Anticommuting sets for seven Pauli strings on three qubits

Each site has a spin ½ with Pauli matrices X, Y, Z, and a string is a product of these. Enclose the lowest eigenvalue E₀ of
  (a) H = −3X₃ − 3Y₁Z₂ + 3X₁Y₂ − 3Y₁Z₃ − Z₁Y₃ − Z₁Z₂X₃ − X₁Y₂X₃
  (b) H = −X₃ + Y₁Z₂ + X₁Y₂ − 2Y₁Z₃ + Z₁Y₃ − Z₁Z₂X₃ − 2X₁Y₂X₃
  (c) H = 3X₃ + Y₁Z₂ − X₁Y₂ − 2Y₁Z₃ + 2Z₁Y₃ + Z₁Z₂X₃ − 2X₁Y₂X₃

Bounds are rounded outwards (lower ones down, upper ones up). Percentages come from the rounded numbers as printed.

(a) Giving each term its own lowest eigenvalue, E₀ ≥ −15. These terms anticommute:
  X₃ with Y₁Z₃, Z₁Y₃
  Y₁Z₂ with Z₁Y₃, Z₁Z₂X₃
  X₁Y₂ with Y₁Z₃, Z₁Y₃
  Z₁Y₃ with Z₁Z₂X₃
A sum Σ aP of mutually anticommuting strings squares to Σ a², so it is at least −√(Σ a²). Splitting the terms into such groups,
  −3Y₁Z₂ − Z₁Z₂X₃ − Z₁Y₃ ≥ −√(9 + 1 + 1) = −√11
  −3X₃ − 3Y₁Z₃ ≥ −√(9 + 9) = −3√2
  3X₁Y₂ − X₁Y₂X₃ ≥ −4 (term by term)
and E₀ ≥ −4 − 3√2 − √11 ≥ −11.5593.

Putting a = ⟨P⟩ gives Σ⟨P⟩² ≤ 1 on any such set. These inequalities can be added with weights, even where the sets overlap. The weighted sets
  1 × {X₁Y₂X₃}
  3 × {X₁Y₂, Y₁Z₃}
  3 × {X₃, Y₁Z₃}
  3 × {Y₁Z₂, Z₁Y₃, Z₁Z₂X₃}
add up to 3⟨X₃⟩² + 3⟨Y₁Z₂⟩² + 3⟨X₁Y₂⟩² + 6⟨Y₁Z₃⟩² + 3⟨Z₁Y₃⟩² + 3⟨Z₁Z₂X₃⟩² + ⟨X₁Y₂X₃⟩² ≤ 10. By Cauchy–Schwarz, with each squared coupling divided by its coefficient in that sum,
  ⟨H⟩² ≤ 10·(9/3 + 9/3 + 9/3 + 9/6 + 1/3 + 1/3 + 1) = 365/3,
so E₀ ≥ −11.0303.

For an upper bound, take the state (unnormalized, with Z = 1 on ↑):
  7|↑↑↑⟩ + (5 + i)|↑↑↓⟩ + (3 − i)|↑↓↑⟩ + 6|↑↓↓⟩ + 6i|↓↑↑⟩ + (1 + 3i)|↓↑↓⟩ + (1 − 5i)|↓↓↑⟩ − 7i|↓↓↓⟩ on sites 1, 2 and 3, with ⟨X₃⟩ = 106/121, ⟨X₁Y₂⟩ = −106/121, ⟨Y₁Z₂⟩ = 112/121, ⟨Y₁Z₃⟩ = 56/121, ⟨Z₁Y₃⟩ = 26/121, ⟨X₁Y₂X₃⟩ = −1, ⟨Z₁Z₂X₃⟩ = 34/121
This gives ⟨H⟩ = −3·(106/121) − 3·(112/121) + 3·(−106/121) − 3·(56/121) − 26/121 − 34/121 + 1 = −1079/121 ≤ −8.9173.

Hence −11.0303 ≤ E₀ ≤ −8.9173, a gap of 24% of the trial energy's depth below the spectrum's mean (at 0). Numerically (uncertified) E₀ ≈ −8.9423, so the lower bound has 99% of the slack. In the numerical ground state the sets have Σ⟨P⟩² ≈ 1.00, 0.99, 0.99, 0.99. Equality in the bound would need, among other things, ⟨X₁Y₂X₃⟩ ≈ 0.91, ⟨Z₁Y₃⟩ ≈ 0.30 and ⟨X₃⟩ ≈ 0.91, where that state has −1.00, 0.14 and 0.89.

(b) Term by term, E₀ ≥ −9. Grouping the terms,
  Y₁Z₂ − Z₁Z₂X₃ + Z₁Y₃ ≥ −√(1 + 1 + 1) = −√3
  −X₃ − 2Y₁Z₃ ≥ −√(1 + 4) = −√5
  X₁Y₂ − 2X₁Y₂X₃ ≥ −3 (term by term)
and E₀ ≥ −3 − √3 − √5 ≥ −6.9682.

The weighted sets
  6 × {X₁Y₂X₃}
  4 × {X₁Y₂, Y₁Z₃}
  4 × {X₃, Y₁Z₃}
  5 × {Y₁Z₂, Z₁Y₃, Z₁Z₂X₃}
add up to 4⟨X₃⟩² + 5⟨Y₁Z₂⟩² + 4⟨X₁Y₂⟩² + 8⟨Y₁Z₃⟩² + 5⟨Z₁Y₃⟩² + 5⟨Z₁Z₂X₃⟩² + 6⟨X₁Y₂X₃⟩² ≤ 19. By Cauchy–Schwarz,
  ⟨H⟩² ≤ 19·(1/4 + 1/5 + 1/4 + 4/8 + 1/5 + 1/5 + 4/6) = 646/15,
so E₀ ≥ −6.5626.

For an upper bound, take the state:
  (1 + i)|↑↑↑⟩ + 3|↑↑↓⟩ + 3|↑↓↑⟩ + (−1 − i)|↑↓↓⟩ + (−1 + i)|↓↑↑⟩ − 3i|↓↑↓⟩ + 3i|↓↓↑⟩ + (−1 + i)|↓↓↓⟩ on sites 1, 2 and 3, with ⟨X₃⟩ = ⟨X₁Y₂⟩ = 0, ⟨Y₁Z₂⟩ = −7/11, ⟨Y₁Z₃⟩ = ⟨X₁Y₂X₃⟩ = 1, ⟨Z₁Y₃⟩ = −6/11, ⟨Z₁Z₂X₃⟩ = 6/11
This gives ⟨H⟩ = −7/11 − 2 − 6/11 − 6/11 − 2 = −63/11 ≤ −5.7272.

Hence −6.5626 ≤ E₀ ≤ −5.7272, a gap of 15% of the trial energy's depth below the spectrum's mean (at 0). Numerically E₀ ≈ −5.7321, so the lower bound has over 99% of the slack. In the ground state the sets have Σ⟨P⟩² ≈ 1.00, 1.00, 1.00, 1.00. Equality in the bound would need, among other things, ⟨X₃⟩ ≈ 0.72 and ⟨X₁Y₂⟩ ≈ −0.72, where that state has 0.00 and 0.00.

(c) Term by term, E₀ ≥ −12. Grouping the terms,
  Y₁Z₂ + Z₁Z₂X₃ + 2Z₁Y₃ ≥ −√(1 + 1 + 4) = −√6
  3X₃ − 2Y₁Z₃ ≥ −√(9 + 4) = −√13
  −X₁Y₂ − 2X₁Y₂X₃ ≥ −3 (term by term)
and E₀ ≥ −3 − √6 − √13 ≥ −9.0551.

The weighted sets
  5 × {X₁Y₂X₃}
  3 × {X₁Y₂, Y₁Z₃}
  5 × {X₃, Y₁Z₃}
  4 × {Y₁Z₂, Z₁Y₃, Z₁Z₂X₃}
  4 × {X₃, Z₁Y₃}
add up to 9⟨X₃⟩² + 4⟨Y₁Z₂⟩² + 3⟨X₁Y₂⟩² + 8⟨Y₁Z₃⟩² + 8⟨Z₁Y₃⟩² + 4⟨Z₁Z₂X₃⟩² + 5⟨X₁Y₂X₃⟩² ≤ 21. By Cauchy–Schwarz,
  ⟨H⟩² ≤ 21·(9/9 + 1/4 + 1/3 + 4/8 + 4/8 + 1/4 + 4/5) = 763/10,
so E₀ ≥ −8.7350.

For an upper bound, take the state:
  (3 − 2i)|↑↑↑⟩ − 5|↑↑↓⟩ − 4|↑↓↑⟩ + 2i|↑↓↓⟩ + 2|↓↑↑⟩ + 4i|↓↑↓⟩ − 5i|↓↓↑⟩ + (2 + 3i)|↓↓↓⟩ on sites 1, 2 and 3, with ⟨X₃⟩ = ⟨X₁Y₂⟩ = ⟨Z₁Z₂X₃⟩ = −15/29, ⟨Y₁Z₂⟩ = −16/29, ⟨Y₁Z₃⟩ = 24/29, ⟨Z₁Y₃⟩ = −18/29, ⟨X₁Y₂X₃⟩ = 1
This gives ⟨H⟩ = 3·(−15/29) − 16/29 + 15/29 − 2·(24/29) + 2·(−18/29) − 15/29 − 2 = −7.

Hence −8.7350 ≤ E₀ ≤ −7, a gap of 25% of the trial energy's depth below the spectrum's mean (at 0). Numerically E₀ ≈ −7.0313, so the lower bound has 98% of the slack. In the ground state the sets have Σ⟨P⟩² ≈ 1.00, 0.96, 0.96, 0.92, 0.75. Equality in the bound would need, among other things, ⟨X₁Y₂⟩ ≈ 0.80, ⟨X₃⟩ ≈ −0.80 and ⟨Y₁Z₂⟩ ≈ −0.60, where that state has −0.54, −0.54 and −0.48.